A donor off centre in a square quantum well

An electron between hard walls at z = 0 and 1.5 has H = ½p² − 1/r, with r measured from z = 0.1875 on the axis, in effective atomic units. In the continuum, enclose E, the lowest level with L_z = −1, measured from (2/9)π².

Bounds are rounded outwards (lower ones down, upper ones up), with the costs Δ rounded down, and θ and the lowest K up. Percentages come from the printed bounds, and the one after “at most” is rounded up.

With ρ the distance in the plane, 1/r ≤ 1/ρ gives the two-dimensional level n = 3/2, E ≥ −2/9.

Subband n is sin(nπz/1.5). The next six subbands, 2, 3, 4, 5, 6 and 7, cost 3, 8, 15, 24, 35 and 48 times (2/9)π² more than the lowest, or at least Δ = 6.57, 17.5, 32.8, 52.6, 76.7 and 105. Hydrogen's level n = 2 gives ⟨1/r⟩ ≤ √(2⟨K⟩)/2 for the whole kinetic energy K. The ratio of that bound to K's excess over the threshold falls as K grows. So in the higher subbands it is greatest at their lowest K, about 8.78, where it's √17.56/13.14 ≤ θ = 0.32. So 0.68Δ is left after the attraction. Let V(ρ) be the elements of 1/r from the lowest subband, with V₁ the diagonal one. Keeping that subband alone, the planar well of depth V₁ bounds E from above. Completing a square with each higher subband's remaining cost gives the deeper well W = V₁ + ΣV²/(0.68Δ), which bounds it from below. The table shows three of the V. Its W sums five, unrounded, and charges the rest of the variance to the sixth Δ.
ρ | 1/ρ | V₁ | V to 2 | V to 3 | V to 4 | variance of 1/r | W | 0.91/ρ + 0.025
0.06 | 16.7 | 2.61 | 1.8 | 1.3 | 0.89 | 6.5 | 3.54 | 15.2
0.1 | 10.0 | 2.37 | 1.4 | 0.85 | 0.50 | 3.2 | 2.91 | 9.13
0.2 | 5.00 | 2.00 | 0.91 | 0.36 | 0.14 | 0.99 | 2.19 | 4.58
0.3 | 3.33 | 1.73 | 0.62 | 0.16 | 0.040 | 0.42 | 1.82 | 3.06
0.5 | 2.00 | 1.36 | 0.33 | 0.028 | 4.9e-5 | 0.11 | 1.39 | 1.85
0.9 | 1.11 | 0.935 | 0.11 | −0.010 | 1.8e-4 | 0.013 | 0.938 | 1.04
2 | 0.500 | 0.478 | 0.016 | −0.0036 | 7.9e-4 | 2.7e-4 | 0.478 | 0.480
3 | 0.333 | 0.326 | 0.0052 | −0.0013 | 3.4e-4 | 2.9e-5 | 0.326 | 0.328
5 | 0.200 | 0.198 | 0.0012 | −3.2e-4 | 8.7e-5 | 1.5e-6 | 0.198 | 0.207
9 | 0.111 | 0.111 | 2.1e-4 | −5.7e-5 | 1.6e-5 | 4.6e-8 | 0.111 | 0.126
The last column is proved to exceed W, so E ≥ −0.025 − 0.91²/(2·1.5²) ≥ −0.210. The mean squared separation along z is 2.25·(43/192 − 0.5/π²) ≈ 0.390, so far out V₁ ≈ 1/ρ − 0.195/ρ³.

Fine staircases put V₁'s level between −0.195406 and −0.195356, so E ≤ −0.195356. All the V² add up to the variance of 1/r in the lowest subband, so W's sum can stop after a few terms, with the remainder charged to the next Δ:
terms | next Δ | lower | gap/binding | seconds
0 | 6.57 | −0.195749 | 0.20% | 0.8
1 | 17.5 | −0.195739 | 0.20% | 0.7
2 | 32.8 | −0.195739 | 0.20% | 0.7
3 | 52.6 | −0.195739 | 0.20% | 0.7
5 | 105 | −0.195739 | 0.20% | 0.7
So one subband misses at most 0.20% of the binding energy, which is taken at the upper bound. The staircases' own error is 13% of the last gap.

The one-subband state has ⟨ρ⟩ ≈ 3.42 and ⟨V₁⟩ ≈ 0.359, and ⟨V²⟩/Δ is 0.0014/6.57 ≈ 2.1e-4 for 2, 5.4e-5/17.5 ≈ 3.1e-6 for 3, 7.6e-6/32.8 ≈ 2.3e-7 for 4, 2.3e-6/52.6 ≈ 4.4e-8 for 5 and 5.0e-7/76.7 ≈ 6.5e-9 for 6 (uncertified).

Moving the donor (at the centre only odd n couple):
its z | θ | lower | upper | gap/binding
0.75 | 0.18 | −0.214161 | −0.214023 | 0.064%
0.5625 | 0.32 | −0.211664 | −0.211360 | 0.14%
0.375 | 0.32 | −0.204869 | −0.204426 | 0.22%
0.1875 | 0.32 | −0.195739 | −0.195356 | 0.20%
0 | 0.32 | −0.186115 | −0.185838 | 0.15%
−0.375 | 0.32 | −0.168345 | −0.168192 | 0.091%